The order of the low levels of BeHeH⁵⁺ (isosceles triangle with apex angle 90°, R = 0.6 bohr)

Two electrons move in the continuum around fixed nuclei: Be and He are each a distance R from H, at an angle of 90°, where R = 0.6. In atomic units Ĥ = h₁ + h₂ + 1/r₁₂, with h = −∇²/2 − 4/r_Be − 1/r_H − 2/r_He. Energies omit the nuclear repulsion, 2/0.6 + 4/0.6 + 8/0.8485 ≈ 19.428. The point group is Cs, with Be at (0.31, 0, 0), H at (−0.19, −0.33, 0) and He at (−0.52, 0.17, 0). Levels are numbered 1¹A′, 2¹A′, … in each sector. How much of their order can be proved?

Bounds are rounded outwards (lower ones down, upper ones up). Gaps come from the printed numbers.

The states of h below −1.17 are counted by the eigenvalues above 1 of its Birman–Schwinger kernel. Expanding that in 1950 Sturmians, with a bound on the rest, shows that eigenvalue number 31 is at most 0.951, so there are only 30: 20×a′ + 10×a″. Gaussian orbitals |i⟩ approximate those, and 6×a′ + 3×a″ more allow for correlation. Bounds on their residuals prove h ≥ Σ eᵢ|i⟩⟨i| − 1.17(1 − P), where P projects on all 39. These are the main ones used below, with their radius about the centre of charge, their mean inverse distance from each kind of centre (which shows where they sit) and their e:

orbital | √⟨r²⟩ | ⟨1/r_Be⟩ | ⟨1/r_H⟩ | ⟨1/r_He⟩ | e
1a′ | 0.488 | 3.88 | 1.83 | 1.34 | −12.206
2a′ | 0.760 | 1.64 | 1.69 | 2.40 | −7.087
3a′ | 0.946 | 1.31 | 1.54 | 1.16 | −5.145
1a″ | 0.998 | 1.27 | 1.17 | 1.06 | −4.850
4a′ | 1.4 | 1.18 | 0.88 | 0.75 | −4.104
5a′ | 1.4 | 0.95 | 0.92 | 1.02 | −3.039

Without repulsion a configuration has its bare energy, the sum of its e. A state with an electron outside P is only known to lie above −12.206 − 1.17 = −13.376, a ceiling on every bound from these orbitals. Bazley's projection restores part of the repulsion: by Cauchy–Schwarz, 1/r₁₂ is at least the operator that is (Q r₁₂ Q)⁻¹ on a set Q of configurations and 0 elsewhere, so that replacement lowers every level. Here Q holds all 1521 products, and the true Ĥ in the same space gives upper bounds (40 s). Each gap is relative to the level's distance below the one-electron ion at −12.197.

level | leading configuration (uncertified) | its bare energy | lower | upper | gap
1¹A′ | (1a′)² 98% | −12.206 − 12.206 = −24.412 | −22.285 | −22.089 | 2.0%
1³A′ | 1a′ 2a′ over 99% | −12.206 − 7.087 = −19.293 | −18.164 | −18.132 | 0.54%
2¹A′ | 1a′ 2a′ 97% | −12.206 − 7.087 = −19.293 | −17.799 | −17.671 | 2.3%
2³A′ | 1a′ 3a′ 98% | −12.206 − 5.145 = −17.351 | −16.269 | −16.238 | 0.77%
3¹A′ | 1a′ 3a′ 96% | −12.206 − 5.145 = −17.351 | −16.106 | −16.037 | 1.8%
1³A″ | 1a′ 1a″ 98% | −12.206 − 4.850 = −17.056 | −16.004 | −15.976 | 0.74%
1¹A″ | 1a′ 1a″ 96% | −12.206 − 4.850 = −17.056 | −15.868 | −15.807 | 1.7%
3³A′ | 1a′ 4a′ 98% | −12.206 − 4.104 = −16.310 | −15.443 | −15.418 | 0.78%
4¹A′ | 1a′ 4a′ 95% | −12.206 − 4.104 = −16.310 | −15.333 | −15.272 | 2.0%
4³A′ | 1a′ 5a′ 52% | −12.206 − 3.039 = −15.245 | −14.522 | −14.487 | 1.5%

The same calculation puts every other level at −14.462 or above, so exactly 5·1 + 5·3 = 20 states lie lower, counting each level's spin and spatial degeneracy. The proved order is 1¹A′ < 1³A′ < 2¹A′ < 2³A′ < 3¹A′ < 1³A″ < 1¹A″ < 3³A′ < 4¹A′ < 4³A′.

Separate Temple–Lehmann bounds with correlated Gaussians narrow 1¹A′ to [−22.1009391, −22.1008818], 1³A′ to [−18.135172, −18.134791], 2¹A′ to [−17.6902, −17.6831], 3¹A′ to [−16.065, −16.044], 1³A″ to [−15.979999, −15.979267] and 4¹A′ to [−15.303, −15.281].

Where one configuration makes up at least half of both a triplet and a singlet of the same symmetry, the best of these enclosures test Hund's rule. The means are those of the pure configuration in each spin:

configuration | levels | ⟨r₁₂⟩ | ⟨1/r₁₂⟩ | singlet − triplet | lower level
1a′ 2a′ | 1³A′, 2¹A′ | 0.981, 0.827 | 1.17, 1.68 | [0.444591, 0.452072] | triplet
1a′ 3a′ | 2³A′, 3¹A′ | 1.03, 0.928 | 1.14, 1.41 | [0.173, 0.225] | triplet
1a′ 1a″ | 1³A″, 1¹A″ | 1.06, 0.968 | 1.11, 1.34 | [0.111267, 0.172999] | triplet
1a′ 4a′ | 3³A′, 4¹A′ | 1.28, 1.25 | 0.919, 1.12 | [0.115, 0.162] | triplet